Moment hierarchy for the transverse-field Ising antiferromagnet on the bilayer J₁–J₂ honeycomb lattice, J = (1, 1, 1), h = 3

Spins 1/2 with Pauli matrices X, Y, Z sit on the infinite bilayer J₁–J₂ honeycomb lattice. Its 2D cell has four sites (A1 to A4), and A2(−1,0) is A2 shifted by (−1,0) cells. Each cell's 20 bonds form three symmetry classes:
class 1, J₁ = 1: A1–A2, A1–A2(−1,0), A1–A2(0,−1), A3–A4, A3–A4(1,0), A3–A4(0,1) (in a layer, making separate nets)
class 2, J₂ = 1: A1–A1(1,0), A1–A1(0,1), A1–A1(1,−1), A2–A2(1,0), A2–A2(0,1), A2–A2(1,−1), A3–A3(1,0), A3–A3(0,1), A3–A3(1,−1), A4–A4(1,0), A4–A4(0,1), A4–A4(1,−1) (in a layer, making separate nets)
class 3, J₃ = 1: A1–A4, A2–A3 (rungs, making dimers)
H = Σ J ZᵢZⱼ − h Σ Xᵢ counts each bond once, with h = 3. Bound the ground-state energy per site, e.

Bounds and proved ranges are rounded outwards (lower ends down, upper ends up), and a tiny safety margin can shift even round values. Gaps and percentages come from the printed numbers.

Let z₁, z₂, z₃ be the means of ⟨ZZ⟩ over each class and x that of ⟨X⟩ over the sites. Then e = 1.5 z₁ + 3z₂ + 0.5 z₃ − 3x. A site's X term anticommutes with its half of its bonds, of norm 5. Their squares add, so e ≥ −√(3² + 5²) ≥ −5.8310.

Any state bounds e from above. These repeat a unit along the given cell vectors, perhaps with commuting or disjoint gates on top, so that interval arithmetic can evaluate them on the infinite lattice.
optimized unit | repeated by | e ≤
eight unentangled spins | (1,0) (1,−2) | −3.125 + 10⁻⁶
eight spins with 40 commuting gates exp(−iθSᶻSᶻ), one a bond, in local axes | (1,0) (1,−2) | −3.2710
one 16-site cluster | (2,0) (0,2) | −3.2019
one 16-site cluster joined by four 4-site gates | (2,−2) (1,1) | −3.2750

The matrix ⟨P†Q⟩ over any list of operators is positive semidefinite in every state. A ground state averaged over symmetries keeps its energy, so entries can be equated under translations and 24 point operations, and many vanish or coincide by spin symmetries and time reversal. Optimizing over the remaining entries, or moments, is a semidefinite program, whose dual certificate is verified in interval arithmetic. The list is centred on A1, with 1 included, and reach is the sum of an operator's sites' distances from the centre, in bonds. For example, with A1, A2, A1(1,0), A4 as sites 0 to 3, the matrix's real part includes
P \ Q | Z₀ | Z₁ | Z₂ | Z₃ | iY₀
Z₀ | 1 | z₁ | z₂ | z₃ | x
Z₁ | z₁ | 1 | z₁ | ⟨Z₁Z₃⟩ | 0
Z₂ | z₂ | z₁ | 1 | ⟨Z₂Z₃⟩ | 0
Z₃ | z₃ | ⟨Z₁Z₃⟩ | ⟨Z₂Z₃⟩ | 1 | 0
iY₀ | x | 0 | 0 | 0 | 1

rung | operators added (how many) | moments | e ≥ | relative gap to −3.2750 | uncertified z₁, z₂, z₃, x | seconds
1 | X, Y, Z to reach 1 (33); H's own bond strings to reach 1 (10) | 43 | −3.5084 | 7.1% | −0.12, −0.23, −0.45, 0.81 | <0.1
2 | X, Y, Z to reach 2 (123); H's own bond strings to reach 3 (85) | 368 | −3.4005 | 3.8% | −0.12, −0.19, −0.39, 0.82 | 0.3
3 | other Pauli strings on bonds to reach 2 (200) | 1378 | −3.3761 | 3.1% | −0.12, −0.17, −0.35, 0.84 | 2
4 | X, Y, Z to reach 4 (519); H's own bond strings to reach 4 (136) | 2937 | −3.3531 | 2.4% | −0.11, −0.16, −0.32, 0.85 | 15

Starting from rung 3's −3.3761, each group of operators is either dropped or extended by one shell, and the extensions' gains were used to choose rung 4:
operators | e ≥ if dropped | next reach (how many) | moments | e ≥ if extended
X, Y, Z | −3.4699 | 3 (285) | 1917 | −3.3576
H's own bond strings | −3.3767 | 4 (136) | 1664 | −3.3761
other Pauli strings on bonds | −3.4005 | not run | – | –
Dropping X, Y, Z costs most, 0.0938 or 93% of that rung's gap. Of the extensions that were run, that of X, Y, Z gains most, 0.0185 or 18% of that rung's gap.

Rung 4 raises the −5.8310 found by hand to −3.3531, with a separate certificate that isn't printed. So −3.3531 ≤ e ≤ −3.2750, which is 0.1500 to 0.2281 below the unentangled state's −3.125. Minimizing and maximizing a mean under rung 3 and e ≤ −3.2750 bounds it too.
symmetry-averaged mean | rung 4, uncertified | best trial state | proved range
z₁ | −0.113 | −0.078 | −0.226 to 0.006
z₂ | −0.156 | −0.095 | −0.276 to −0.051
z₃ | −0.321 | −0.194 | not run
x | 0.852 | 0.925 | 0.641 to 0.969
ZZ on A1–A3 (2 steps) | 0.068 | not run | −0.071 to 0.209
ZZ on A1–A2(1,−1) (2 steps) | 0.130 | not run | −0.086 to 0.487
ZZ on A1–A3(1,−1) (3 steps) | −0.105 | not run | −0.496 to 0.146
ZZ on A1–A3(1,0) (3 steps) | −0.017 | not run | not run
ZZ on A1–A3(2,−1) (4 steps) | 0.071 | not run | not run

At other values of h, rung 3 and a state with commuting gates, its repeating unit and angles chosen afresh for each row, give these bounds, beside the rung's uncertified means:
h | e ≥ | e ≤ | relative gap | z₁ | z₂ | z₃ | x | ZZ on A1–A3
0 | −2.0001 | −1.9999 | 0.010% | −0.33 | −0.33 | −1.00 | 0.00 | 0.33
1 | −2.1439 | −2.1264 | 0.82% | −0.29 | −0.31 | −0.91 | 0.31 | 0.29
2 | −2.6334 | −2.5238 | 4.3% | −0.17 | −0.26 | −0.63 | 0.63 | 0.15
4 | −4.2694 | −4.1955 | 1.8% | −0.09 | −0.11 | −0.19 | 0.93 | 0.04
5 | −5.2148 | −5.1667 | 0.93% | −0.07 | −0.08 | −0.13 | 0.96 | 0.02
7 | −7.1560 | −7.1288 | 0.38% | −0.05 | −0.06 | −0.08 | 0.98 | 0.01